An electron in a layer with an electric field and a Robin wall: local-energy bounds

In effective atomic units, H = −½ d²/dz² + 2z acts in the 1D continuum region 0 < z < 2, with ∂ψ/∂z = ψ at z = 0 and ψ = 0 at z = 2. The electric force is 2, towards the left wall. Bound E, the lowest level, from both sides.

Bounds, including intermediate ones, are rounded outwards (lower ones down, upper ones up). Gaps and shortfalls come from the printed numbers.

Since 2z ≥ 0, and the lowest level without it is at least 0.6548, E ≥ 0.6548.

Put z = 2x and write ψ = f(x). On 0 < x < 1,
  Hf = [−f″ + 32x f]/8.
The boundary conditions are f′(0) = 2f(0) and f(1) = 0. If f > 0 inside, E lies between the extremes of the local energy e = Hf/f (Barta). For e to stay finite, f needs f″(1) = 0.

For f = a₀ + a₁x + a₂x² + a₃x³ that means 2a₀ − a₁ = 0, a₀ + a₁ + a₂ + a₃ = 0 and a₂ + 3a₃ = 0, so f = 2 + 4x − 9x² + 3x³ = (1 − x)(2 + 6x − 3x²). Then e = (9 + 32x + 96x² − 48x³)/(8 + 24x − 12x²), which is least at x = 0 and greatest at x = 1, so 1.125 ≤ E ≤ 4.45.

Degree 4 allows:
  f = (1 − x)(1 + 3x − 6x² + 3x³) = 1 + 2x − 9x² + 9x³ − 3x⁴,
  f′ = 2 − 18x + 27x² − 12x³,
  f″ = −18 + 54x − 36x²,
  8·Hf = 18 − 22x + 100x² − 288x³ + 288x⁴ − 96x⁵,
  e = (9 − 2x + 48x² − 96x³ + 48x⁴)/(4 + 12x − 24x² + 12x³).
Expand both polynomials in x^j(1 − x)^(4 − j):
j | numerator | denominator | ratio
0 | 9 | 4 | 2.25
1 | 34 | 28 | 1.21
2 | 96 | 36 | 2.67
3 | 30 | 16 | 1.88
4 | 7 | 4 | 1.75
The denominators are positive, so f has no other zero and e is a weighted mean of the ratios. Rows 1 and 2 prove 1.21 ≤ E ≤ 2.67. Subdivision sharpens that to 1.75 ≤ E ≤ 2.25, with e least at x = 1.

Degree 7 allows:
  f = (1 − x)(1 + 3x − 4x² − 6x³ + 15x⁴ − 11x⁵ + 3x⁶) = 1 + 2x − 7x² − 2x³ + 21x⁴ − 26x⁵ + 14x⁶ − 3x⁷,
  f′ = 2 − 14x − 6x² + 84x³ − 130x⁴ + 84x⁵ − 21x⁶,
  f″ = −14 − 12x + 252x² − 520x³ + 420x⁴ − 126x⁵,
  8·Hf = 14 + 44x − 188x² + 296x³ − 484x⁴ + 798x⁵ − 832x⁶ + 448x⁷ − 96x⁸,
  e = (7 + 29x − 65x² + 83x³ − 159x⁴ + 240x⁵ − 176x⁶ + 48x⁷)/(4 + 12x − 16x² − 24x³ + 60x⁴ − 44x⁵ + 12x⁶).
Expand both polynomials in x^j(1 − x)^(7 − j):
j | numerator | denominator | ratio
0 | 7 | 4 | 1.750
1 | 78 | 40 | 1.950
2 | 256 | 140 | 1.829
3 | 438 | 216 | 2.028
4 | 348 | 184 | 1.891
5 | 193 | 96 | 2.010
6 | 57 | 28 | 2.036
7 | 7 | 4 | 1.750
Rows 0 and 6 prove 1.750 ≤ E ≤ 2.036. Subdivision sharpens that to 1.749 ≤ E ≤ 1.964, with e least at x = 0.

The next level is Δ ≈ 3.25 higher. Polynomials fitted to flatten e about a numerical solution's energy, checked exactly, give:
degree | lower | upper | gap/Δ | seconds
5 | 1.77 | 2.21 | 0.14 | 0.009
7 | 1.8857 | 1.8948 | 0.0028 | 0.02
9 | 1.8890 | 1.8914 | 7.4e-4 | 0.02
11 | 1.890169 | 1.890231 | 1.9e-5 | 0.02
14 | 1.89019941 | 1.89019965 | 7.4e-8 | 0.03

At E ≈ 1.890 the eigenfunction's series begins 1 + 2x − 7.56x² + 0.293x³ + 14.9x⁴ − 12.3x⁵, and f begins 1 + 2x − 7x² − 2x³ + 21x⁴ − 26x⁵. The printed f of degree 7 has ⟨z⟩ ≈ 0.5317, against 0.5234 for the eigenfunction (both uncertified). Its bounds are 0.066 Δ apart, while its mean energy is only 1.5e-4 Δ above E (from unrounded values). The comparison bound falls short of the best upper bound by 0.38 Δ (potential's minimum).

The lowest level of H + gz is concave in g, with slope ⟨z⟩. Local-energy bounds put it above 1.8954301 at g = 0.01, above 1.8849615 at g = −0.01 and below 1.8901996 at g = 0. The two chords give 0.52305 ≤ ⟨z⟩ ≤ 0.52381.